Casimir bounds for Fe₄ as a sulfide-bridged cubane

Sites 1, 2 are Fe²⁺ (s = 2); sites 3, 4 are Fe³⁺ (s = 5/2). H = Σ J Sᵢ·Sⱼ over 6 bonds (model values, cm⁻¹):
J = 200 on 3–4
J = 100 on 1–2, 1–3, 1–4, 2–3, 2–4
Bound E₀, the lowest of its 900 energies, by splitting H into solvable pieces.

Bounds are rounded outwards (lower ones down, upper ones up). Gaps come from the printed bounds.

If H is a sum of pieces, E₀ is at least the sum of their lowest eigenvalues. S(A) sums the spins on the sites A, so S(A)² = Σ s(s+1) + 2Σ Sᵢ·Sⱼ. Two such spins of sizes a and b, coupled to c (written a ⊗ b → c), have S(A)·S(B) = [c(c+1) − a(a+1) − b(b+1)]/2. Images are under the 4 symmetries generated by (3 4) and (1 2).

Minimizing each bond, E₀ ≥ −100×2×(2 + 1) − 4×100×2×(5/2 + 1) − 200×(5/2)×(5/2 + 1) = −5150. That would need S₁·S(2,3,4) = −6 − 2×7 = −20, below its minimum −16.

A star is a site with some of its neighbours. A linear program shares the couplings among stars:
  100 S₃·S(1,2,4) ≥ −100×(5/2)×(13/2 + 1) = −1875; likewise S₄·S(1,2,3)
  100 S₁·S₂ ≥ −100×2×(2 + 1) = −600
Pairs in several pieces get their full J: 2×100 = 200 on 3–4 (and pairs equivalent by symmetry). So E₀ ≥ −2×1875 − 600 = −4350. No weights do better: ⟨Sᵢ·Sⱼ⟩ = −6 on 1–2; −5 on 1–3, 1–4, 2–3, 2–4; −8.75 on 3–4 obeys all such inequalities at this energy. But it makes S(1,2,3,4)² = 29.5 + 2×(−6 − 4×5 − 8.75) = −40, below its minimum 0.

Adding triangles and tetrahedra:
  50 S(1,2,3,4)² ≥ 0
  100 S₃·S₄ ≥ −100×(5/2)×(5/2 + 1) = −875
Pairs in several pieces get their full J: 2×100 = 200 on 3–4. Subtract the squares' s(s+1) terms, 100×6 + 100×8.75 = 1475. So E₀ ≥ −875 − 1475 = −2350.

Any state's mean energy bounds E₀ from above. A collinear state with 2, 3 down frustrates 1–4, 2–3 and gives −1250 − 2×500 − 400 + 2×500 = −1650. In a coupled state Sᵢ acts as gᵢS(A) (projection theorem), with g = 1 at first. Joining A to B adds the energy K times the product S(A)·S(B), where K = Σ J gᵢgⱼ over the bonds between them:
  S₃ with S₄, 5/2 ⊗ 5/2 → 0: product (0 − 8.75 − 8.75)/2 = −8.75, K = 200, energy −1750.
  S₁ with S₂, 2 ⊗ 2 → 0: product (0 − 6 − 6)/2 = −6, K = 100, energy −600.
So E₀ ≤ −1750 − 600 = −2350, with S = 0.

method | certified E₀ | relative gap to −2350.0
6 bonds | ≥ −5150.0 | 119%
+ 16 stars | ≥ −4350.0 | 85%
+ 5 triangles and tetrahedra | ≥ −2350.0 | 0
SDP, ⟨O†O⟩ ≥ 0 for O linear in the spins (3 moments, <0.1 s) | ≥ −2350.001 | <0.001%
SDP, O quadratic (12 moments, <0.1 s) | ≥ −2350.001 | <0.001%
collinear | ≤ −1650.0 | 30%
coupled | ≤ −2350.0 | 0

The bounds meet: E₀ = −2350 cm⁻¹ exactly, and the coupled state minimizes every piece of the last split at once.